CN¹²⁺ at a bond length of 0.2: a two-sided bound from Temple's inequality, and the terms that raise the lower bound

An electron moves around two fixed nuclei on the z axis: A, of charge 7, at z = −0.1, and B, of charge 6, at z = 0.1. Its distances are a from A and b from B. E is the ground-state energy. In atomic units, without the constant Coulomb energy between A and B,
  H = −∇²/2 + V, with V = −7/a − 6/b.
The task is to bound E from both sides, without a basis set. Proved bounds are rounded outwards at each step, starting from unrounded values. The window and the final percentages come from the printed energies, and a number after “at most” is rounded up.

The configurations are |a − b| ≤ 0.2 ≤ a + b. Let c = (a² + b² − 0.04)/(2ab), the cosine of the angle between the directions to A and B. The lowest state is unique and has no nodes, so it is a function of a and b. With Δ = ∇²,
  |∇a|² = 1, |∇b|² = 1, ∇a·∇b = c, Δa = 2/a, Δb = 2/b.

Let E₁ be the next level among states of this form, or the start of their continuum if there is none. On these states (H − E)(H − E₁) ≥ 0, as no level lies between. For a trial state with mean ⟨H⟩ < E₁ and variance σ² = ⟨H²⟩ − ⟨H⟩², that gives
  ⟨H⟩ − σ²/(E₁ − ⟨H⟩) ≤ E ≤ ⟨H⟩ (Temple's inequality).
E₁ may be replaced by a proved lower bound that is still above ⟨H⟩, but not by a variational estimate, which is too high. So first bound E₁ from below.

Give the nuclei shares κ₁ and κ₂ of the kinetic energy, with κ₁ + κ₂ = 1. The two parts are hydrogen-like, with levels −49/(2κ₁n²) and −18/(κ₂n²) for n ≥ 1. At the best split, these add up to −(7/n₁ + 6/n₂)²/2. By Weyl's inequality, n₁ = n₂ = 1 bounds the lowest level, and n₁ = 2, n₂ = 1 the second. This proves E₁ ≥ −45.125.

That argument ignores how much the two nuclei's lowest orbitals overlap. The Birman–Schwinger principle uses it. Let T = (k² − ∇²)/2. The eigenvalues of T⁻¹(1/a) are 1/(kn) for n ≥ 1, and the largest belongs to the Sturmian exp(−ka). So in the inner product ⟨f|T|g⟩,
  kT⁻¹(7/a + 6/b) ≤ 13/2 + (7Π₁ + 6Π₂)/2,
where Π₁ and Π₂ project on the two nuclei's Sturmians. Their overlap is O = (1 + w) exp(−w), with w = 0.2k, so the second largest eigenvalue of 7Π₁ + 6Π₂ is Λ = 6.5 − √(0.25 + 42O²). At most one level lies below −k²/2 if 13/2 + Λ/2 ≤ k. Iterate, working from unrounded values and rounding k up:
  k | O | Λ | 13/2 + Λ/2
  9.5 | 0.4337 | 3.6449 | 8.3224
  8.33 | 0.5039 | 3.1964 | 8.0982
  8.1 | 0.5185 | 3.1028 | 8.0514
  8.06 | 0.5211 | 3.0863 | 8.0432
  8.05 | 0.5217 | 3.0822 | 8.0411
The condition holds at k = 8.05, which proves E₁ ≥ −32.5.

The better of these is E₁ ≥ −32.5. Now take ψ = P exp(−S). For any function g,
  H(g exp(−S)) = (Wg + ∇S·∇g − Δg/2) exp(−S), with W = V + ΔS/2 − |∇S|²/2.
The variance is the mean square of Hψ/ψ − ⟨H⟩, the deviation of the local energy. Each round shows how much of it lies in a few regions, but chooses its term by scanning a fixed list of 17 terms for P and 3 for S, with S limited to three terms in all. A constant in a denominator is tried at two values, and the better is used. Terms are ranked by the lower bound that they give. The best term, one of the next four, the one with the lowest ⟨H⟩ and a few drawn at random are shortlisted and optimized more thoroughly, and the best of them is kept. A large variational calculation, which is no part of the proof, is done first to set the regions and the constants, to measure gains and to judge when to stop.
The tables below are only computed. Those of the shortlists use unrounded values, and leave out near-ties with the best. For each state that is kept, P is optimized again after S is rounded, and ⟨H⟩ and σ² are enclosed by quadrature with rigorous error bounds.

Start with S = 6.2a + 4b and P = 1. The local energy is
  W = −0.8/a − 2/b − 27.22 − 24.8c,
so its mean and variance follow from those of its terms, which are shown rounded:
  term | mean | covariances with the terms so far
  1/a | 7.715 | 50.38
  1/b | 6.349 | −1.79, 27.57
  c | 0.3788 | −1.143, −1.027, 0.2441
Then ⟨H⟩ ≈ −55.484 and σ² ≤ 140. Temple's correction is at most 140/22.9 ≤ 6.12, which proves −61.61 ≤ E ≤ −55.48.

Round 1. Of four regions, which may overlap, those with the most variance are:
  region | probability | share of σ² | mean deviation there
  a < 0.08 | 12% | 23% | within ±0.5
  b < 0.08 | 6% | 48% | −15
  c < −0.4 | 10% | 30% | 14
With S = αa + βb, some shortlisted terms for P have these values of ∇S·∇g − Δg/2:
  g = ab: −a/b − b/a − c + αb + βa + αac + βbc
  g = b²: −3 + 2βb + 2αbc
  g = (a − b)²: −2(a − b)/a + 2(a − b)/b + 2(c − 1) + 2α(1 − c)(a − b) + 2β(a − b)(c − 1)
  g = a²: −3 + 2αa + 2βac
With all the parameters optimized again for each shortlisted term:
  term | its coefficient | ⟨H⟩ | σ² | lower bound
  ab in P | −3.2 | −55.0852 | 124 | −60.56
  b² in P | 14 | −54.9751 | 68.7 | −58.03
  (a − b)/(a + b) in P | 0.065 | −55.1975 | 139 | −61.33
  (a − b)² in P | 5.1 | −56.0194 | 2.41 | −56.122
  (a − b)⁴ in S | −60 | −55.8807 | 46.6 | −57.87
  a² in P | 14 | −54.8116 | 90.3 | −58.86
Keep (a − b)² in P. Rounded, S = 5.34a + 4.25b and P = 1 + 5.1(a − b)².
Then ⟨H⟩ ≈ −56.0191 and σ² ≤ 2.42. Temple's correction is at most 2.42/23.5 ≤ 0.103, which proves −56.123 ≤ E ≤ −56.019.

Round 2. Of four regions, which may overlap, those with the most variance are:
  region | probability | share of σ² | mean deviation there
  b < 0.08 | 8% | 21% | 0.4
  a > 0.3 | 14% | 36% | 2.1
  c < −0.4 | 9% | 15% | 1.0
With S = αa + βb, some shortlisted terms for P have these values of ∇S·∇g − Δg/2:
  g = 1/(0.5 + b)³: 3/(b(0.5 + b)⁴) − 3β/(0.5 + b)⁴ − 3αc/(0.5 + b)⁴ − 6/(0.5 + b)⁵
  g = 1/(0.2 + a + b): 1/(a(0.2 + a + b)²) + 1/(b(0.2 + a + b)²) − α(1 + c)/(0.2 + a + b)² − β(1 + c)/(0.2 + a + b)² − 2(1 + c)/(0.2 + a + b)³
With all the parameters optimized again for each shortlisted term:
  term | its coefficient | ⟨H⟩ | σ² | lower bound
  1/(0.5 + b)³ in P | −0.014 | −56.02559 | 1.68 | −56.0971
  (a − b)⁴ in S | −4.1 | −56.01829 | 2.25 | −56.1141
  (a − b)² in S | −7.9 | −56.01815 | 2.25 | −56.1138
  (a − b)/(a + b) in P | no gain (meaning under about 1% of what is left to gain)
  1/(0.2 + a + b) in P | −0.054 | −56.04747 | 0.566 | −56.0715
  a² in P | −0.97 | −56.03350 | 1.27 | −56.0873
Keep 1/(0.2 + a + b) in P. Rounded, S = 5.6a + 4.5b and P = 1 + 4.5(a − b)² − 0.054/(0.2 + a + b).
Then ⟨H⟩ ≈ −56.04775 and σ² ≤ 0.565. Temple's correction is at most 0.565/23.5 ≤ 0.0241, which proves −56.0719 ≤ E ≤ −56.0477.

Round 3. Of four regions, which may overlap, those with the most variance are:
  region | probability | share of σ² | mean deviation there
  a < 0.08 | 11% | 11% | −0.12
  b < 0.08 | 8% | 49% | 0.7
  c < −0.4 | 9% | 34% | −0.3
With S = αa + βb, some shortlisted terms for P have these values of ∇S·∇g − Δg/2:
  g = (a − b)⁴: −4(a − b)³/a + 4(a − b)³/b + 12(a − b)²(c − 1) + 4α(1 − c)(a − b)³ + 4β(a − b)³(c − 1)
  g = a: −1/a + α + βc
With all the parameters optimized again for each shortlisted term:
  term | its coefficient | ⟨H⟩ | σ² | lower bound
  (a − b)² in S | −1.6 | −56.04777 | 0.291 | −56.0601
  (a − b)⁴ in P | 5.3 | −56.04729 | 0.338 | −56.0616
  (a − b)⁴ in S | −4.7 | −56.04734 | 0.334 | −56.0615
  a in P | −0.35 | −56.04922 | 0.359 | −56.0645
Keep (a − b)² in S, although a in P gives a lower ⟨H⟩. Rounded, S = 5.6a + 4.52b − 1.6(a − b)² and P = 1 + 2.8(a − b)² − 0.055/(0.2 + a + b).
Then ⟨H⟩ ≈ −56.04781 and σ² ≤ 0.291. Temple's correction is at most 0.291/23.5 ≤ 0.0124, which proves −56.0603 ≤ E ≤ −56.0478.

Round 4. Of four regions, which may overlap, those with the most variance are:
  region | probability | share of σ² | mean deviation there
  a < 0.08 | 11% | 30% | −0.61
  b < 0.08 | 8% | 24% | 0.45
  c < −0.4 | 9% | 30% | −0.24
With S = αa + βb + γ(a − b)², some shortlisted terms for P have these values of ∇S·∇g − Δg/2:
  g = b²: −3 + 2βb + 4γb(a − b)(c − 1) + 2αbc
  g = a²: −3 + 2αa + 4γa(1 − c)(a − b) + 2βac
  g = (a + b)²: −2(a + b)/a − 2(a + b)/b − 2(1 + c) + 2α(1 + c)(a + b) + 2β(1 + c)(a + b)
  g = a: −1/a + α + 2γ(1 − c)(a − b) + βc
With all the parameters optimized again for each shortlisted term:
  term | its coefficient | ⟨H⟩ | σ² | lower bound
  b² in P | −0.38 | −56.043432 | 0.322 | −56.05710
  a² in P | −0.32 | −56.049127 | 0.218 | −56.05840
  (a + b)² in P | −0.11 | −56.048633 | 0.232 | −56.05848
  a in P | −0.57 | −56.049795 | 0.0281 | −56.05099
Keep a in P. Rounded, S = 5a + 4.47b − 1.7(a − b)² and P = 1 + 2.61(a − b)² − 0.0513/(0.2 + a + b) − 0.566a.
Then ⟨H⟩ ≈ −56.049773 and σ² ≤ 0.0289. Temple's correction is at most 0.0289/23.5 ≤ 0.00123, which proves −56.05101 ≤ E ≤ −56.04977.

Round 5. Of four regions, which may overlap, those with the most variance are:
  region | probability | share of σ² | mean deviation there
  b < 0.08 | 8% | 8% | 0.01
  a > 0.3 | 13% | 32% | 0.07
  c < −0.4 | 9% | 7% | −0.05
With S = αa + βb + γ(a − b)², some shortlisted terms for P have these values of ∇S·∇g − Δg/2:
  g = 1/(1 + a + b): 1/(a(1 + a + b)²) + 1/(b(1 + a + b)²) − α(1 + c)/(1 + a + b)² − β(1 + c)/(1 + a + b)² − 2(1 + c)/(1 + a + b)³
  g = 1/(a + b): 1/(a(a + b)²) + 1/(b(a + b)²) − α(1 + c)/(a + b)² − β(1 + c)/(a + b)² − 2(1 + c)/(a + b)³
With all the parameters optimized again for each shortlisted term:
  term | its coefficient | ⟨H⟩ | σ² | lower bound
  1/(1 + a + b) in P | −0.21 | −56.050077 | 0.0135 | −56.05065
  (a + b)² in P | −0.022 | −56.049858 | 0.0238 | −56.05087
  1/(a + b) in P | 0.0043 | −56.050033 | 0.0126 | −56.05057
Keep 1/(a + b) in P, although 1/(1 + a + b) in P gives a lower ⟨H⟩. Rounded, S = 5.05a + 4.52b − 1.7(a − b)² and P = 1 + 2.52(a − b)² − 0.0717/(0.2 + a + b) − 0.54a + 0.0043/(a + b).
Then ⟨H⟩ ≈ −56.0500371 and σ² ≤ 0.0127. Temple's correction is at most 0.0127/23.5 ≤ 5.41×10⁻⁴, which proves −56.050579 ≤ E ≤ −56.050037.
In one more round, the best term closes less than a fifth of the gap from the last table's best bound to the large calculation's E, so stop here.

The window is 5.4×10⁻⁴ wide, at most 9.7×10⁻⁶ of the binding energy below the continuum at 0. The large variational calculation gives E ≈ −56.050185 and E₁ ≤ −25 (computed). So 73% of the window lies below E, and a better bound on E₁ could cut Temple's correction by at most 25%.